Sum-rule bounds on the frontier π polarizability of the tetracene radical cation

The tetracene radical cation, C₁₈H₁₂⁺, has the SMILES c1ccc2cc3cc4ccccc4cc3cc2c1 when neutral, whose order numbers its heavy atoms. It is held planar, with these (y, z) in Å and their images under y → −y and z → −z: C1 (−0.71, −4.89), C3 (1.41, −3.70), C4 (0.72, −2.46), C5 (1.41, −1.23), C6 (0.73, 0). Hydrogens lie on the outer bisectors, with C–H = 1.09 Å. Ĥ is the Coulomb Hamiltonian of 5 of its 17 valence π electrons (114 electrons in all are frozen) in 12 orbitals: π₇² π₈² π₉¹ of Hartree–Fock (ROHF) in 6-31G, and the 9 virtual π combinations closest to the STO-3G space. Its rounded integrals define a finite-basis problem, not the continuum one. Energies are in Eh, with totals counted from E(ROHF) = −688.180 Eh. The spin-averaged Fock levels are π₇ −0.452, π₈ −0.441, π₉ −0.286, π₁₀ −0.048, π₁₁ 0.050 (12% each on C15 and C6), π₁₂ 0.056, π₁₃ 0.129, π₁₄ 0.146, π₁₅ 0.172, π₁₆ 0.249 (13% each on C15 and C6), π₁₇ 0.333 and π₁₈ 0.377 (10% each on C15 and C6). Percentages are uncertified weights of orbitals on atoms and, below, of vectors in excitations i → a of the ROHF determinant (only the largest are listed).

ψ is the lowest of 2145 ²Au states (in D₂h). An excited state n, at ω above it, has strength s = |⟨n|Z|ψ⟩|², where Z sums the electrons' coordinates. Bound α_zz = 2Σs/ω, and likewise α_yy, in atomic units, from the sums m_k = Σsωᵏ, which are expectation values in ψ, and a sharp floor under ω. Bounds are rounded outwards. Widths are taken from the printed bounds; other table entries, intermediate steps and diagnostics use unrounded values.

Z takes ψ into 2160 excited ²B₁g states, as 35% π₇ → π₁₀, 32% π₈ → π₉ and 17% π₉ → π₁₁. The lowest (91% π₈ → π₉) has ω ≥ Δ = 0.089. Both ψ and Δ come from an untimed diagonalization, and are then verified. The sums are m₀ = 31.8982, m₁ = 8.88501, m₂ = 3.41069 and m₃ = 1.97613. Putting every ω at Δ gives Unsöld's α_zz ≤ 2m₀/Δ = 63.796/0.089 ≈ 717. The mean is a₁ = m₁/m₀ = 0.27854, so by convexity α_zz ≥ 63.796/0.27854 ≈ 229. With the variance b₁² = m₂/m₀ − a₁² ≈ 0.029338, the worst case is a 2×2 matrix with elements a₁, b₁ and a* that has one level at Δ. That needs a* = 0.089 + 0.029338/(0.27854 − 0.089) ≈ 0.2438, so α_zz ≤ 63.796/(0.27854 − 0.029338/0.2438) ≈ 404. From m₃ the true element is a₂ ≈ 0.8179, and 63.796/(0.27854 − 0.029338/0.8179) ≈ 262 is a lower bound again. In general the sums through m_2k fix k Lanczos steps, and α_zz = 2m₀/(a₁ − b₁²/(a₂ − b₂²/…)). As the derivatives of 1/ω alternate in sign, this is too low when cut off after a_k (Gauss), and too high when closed by the a* that puts a pole at Δ (Radau):
k | a_k | b_k | a* | α_zz ≥ | ≤ | width/middle
1 | 0.2785 | 0.1713 | 0.2438 | 229 | 404 | 55%
2 | 0.8179 | 0.4994 | 0.5234 | 262 | 332 | 24%
3 | 0.8443 | 0.4998 | 0.8676 | 286 | 321 | 12%
4 | 1.197 | 0.5455 | 0.9925 | 304 | 318 | 4.5%
5 | 1.483 | 0.6947 | 1.074 | 311.5 | 316.9 | 1.7%
6 | 1.724 | 0.8865 | 1.296 | 314.1 | 316.6 | 0.79%
7 | 1.902 | 0.8868 | 1.387 | 315.4 | 316.5 | 0.35%
8 | 1.990 | 0.8658 | 1.333 | 315.96 | 316.36 | 0.13%
9 | 2.044 | 0.9509 | 1.361 | 316.16 | 316.34 | 0.057%

The 9 steps take 43 ms. At k = 2, Gauss puts the rounded strengths 29.41 at 0.229 and 2.49 at 0.868, and Radau 8.30 at 0.089, 22.91 at 0.319 and 0.69 at 1.212. The uncertified spectrum's main lines are 6.41 at 0.089 (91% π₈ → π₉), 8.40 at 0.247 (47% π₇ → π₁₀) and 12.2 at 0.310 (70% π₇ → π₁₀). Radau's pole at Δ gives 56% of its bound, and the real level 45% of α_zz. The upper side has 22% of the unrounded slack. The oscillator strengths sum to 2m₁ = 17.8, against 5 active electrons, and Kirkwood's continuum formula 4m₀²/5 = 814.0 is no lower bound here: it exceeds the upper one.

Y takes ψ into 2130 excited ²B₂g states, as 32% π₈ → π₁₂, 32% π₇ → π₁₁ and 30% π₉ → π₁₀. The lowest (90% π₉ → π₁₀) has ω ≥ Δ = 0.142. Here m₀ = 8.436, so α_yy ≤ 16.87/0.142 ≈ 119, and then:
k | a_k | b_k | a* | α_yy ≥ | ≤ | width/middle
1 | 0.3352 | 0.1357 | 0.2373 | 50.3 | 65.5 | 26%
2 | 0.5064 | 0.4009 | 0.7393 | 56.4 | 62.2 | 9.8%
3 | 0.9538 | 0.3965 | 0.8750 | 60.0 | 61.7 | 2.8%
4 | 1.193 | 0.5182 | 0.9866 | 61.12 | 61.56 | 0.72%
5 | 1.465 | 0.6431 | 1.007 | 61.38 | 61.52 | 0.23%

By each table's last row, the difference α_zz − α_yy lies in [254.64, 254.96], and its sign is settled at k = 1. At a frequency ν < 0.089, 2/ω becomes 1/(ω − ν) + 1/(ω + ν). At k = 9, the ν² coefficient of α_zz lies in [20189, 20379], and α_zz(ν) in:
ν | k = 1 | k = 2 | k = 9
0.027 | [231, 437] | [266, 352] | [332.20, 332.55]
0.053 | [237, 582] | [277, 438] | [400.0, 401.9]
0.08 | [249, 1762] | [298, 1126] | [881, 937]